Delsarte–Yudin bounds for 21 particles on the sphere S³ with the flat-topped repulsion exp(−(r/0.8)⁴)

N = 21 classical particles lie on the unit sphere in ℝ⁴, and r is the chord between two. The energy E sums exp(−(r/0.8)⁴) over all 210 pairs, and E₀ is its minimum. Particles may coincide.

Bounds are rounded outwards (lower ones down, upper ones up). Gaps and the slack on the trial come from the printed bounds.

Write exp(−(r/0.8)⁴) as f(t), with t = x·y = 1 − r²/2. The zonal polynomials of S³ are P₁ = t, P₂ = (4t² − 1)/3, P₃ = 2t³ − t, P₄ = (16t⁴ − 12t² + 1)/5, P₅ = (16t⁵ − 16t³ + 3t)/3, … By the addition theorem, each structure factor S_k = 1 + (2/21) Σ_pairs P_k(t) is a sum of squares. For h = Σ c_k P_k,
E = 220.5 c₀ − 10.5 h(1) + Σ_pairs (f − h) + 10.5 Σ_(k≥1) c_k S_k,
so E₀ ≥ 220.5 c₀ − 10.5 h(1) if h ≤ f and c₁, c₂, … ≥ 0. Numerically f = 0.0937 + 0.288 P₁ + 0.407 P₂ + 0.344 P₃ + 0.147 P₄ − 0.0454 P₅ − 0.131 P₆ − 0.108 P₇ + … The negative P₅ term rules out h = f.

Linear programs find h, and interval arithmetic proves h ≤ f. The dual optimum (uncertified) gives a particle w partners at each contact point t, and its first negative S_k shows the least degree worth trying next.
degree | t (w) with w ≥ 0.01 | f(t) | lower bound | next S_k ≤ −0.002 (k ≤ 20) | seconds
1 | −0.05 (20) | 2×10⁻⁵ | 0.004 | S₂ = −5.6 | 0.05
2 | −1 (3.8), 0.171 (16.2) | <10⁻¹², 0.001 | 0.20 | S₃ = −5.4 | 0.06
3 | −0.554 (9), 0.367 (11) | 6×10⁻¹¹, 0.02 | 2.28 | S₄ = −1.8 | 0.08
4 | −1 (1.1), −0.396 (9.6), 0.421 (9.3) | <10⁻¹², 5×10⁻⁹, 0.038 | 3.697 | S₅ = −0.36 | 0.08
5 | −1 (1.1), −0.408 (9.5), 0.408 (9.5), 1 (0.05) | <10⁻¹², 4×10⁻⁹, 0.033, 1 | 3.772 | – | 0.07

The best of 300 descents has, numerically, 10 kinds of site, with t from −1 to 0.555. Its S_k start 1.3×10⁻⁶, 0.0011, 0.0063, 0.010, 0.21, 3.9, 0.52. Its verified energy gives 3.772 ≤ E₀ ≤ 4.395. Relative to the upper bound, the gap is 100% at degree 1, 95% at 2, 48% at 3, 16% at 4 and 14% at 5.

A short certificate is exactly
h = 0.05919 + 0.2023 P₁ + 0.2847 P₂ + 0.2436 P₃ + 0.102 P₄,
with h ≤ f proved on 11 subintervals. It has h(1) = 0.89179 against f(1) = 1, so E₀ ≥ 3.687. Its slack on the trial is 0.708. From unrounded values, the S_k supply 4.3% of that, including S₃ (2.3%). The table shares out the rest, assigning the trial's pairs to the nearest local minimum of f − h.
t | P₁, P₂, P₃, P₄ | f | h | pairs | share of slack
−1 | −1, 1, −1, 1 | <10⁻¹² | −0.00001 | 12 | 6.5%
−0.396 | −0.396, −0.124, 0.272, −0.098 | 5×10⁻⁹ | −0.00004 | 101 | 28.0%
0.421 | 0.421, −0.097, −0.272, −0.125 | 0.03786 | 0.03780 | 97 | 61.2%
1 | 1, 1, 1, 1 | 1.00000 | 0.89179 | 0 | 0%

The same h gives E₀ ≥ 0.029595N² − 0.445895N for every N.
N | lower | trial's sites × occupancy | upper
19 | 2.211 | 19×1 | 2.774
20 | 2.920 | 20×1 | 3.297
21 | 3.687 | 21×1 | 4.395
22 | 4.51 | 1×2 + 20×1 | 5.67
23 | 5.40 | 2×2 + 19×1 | 6.96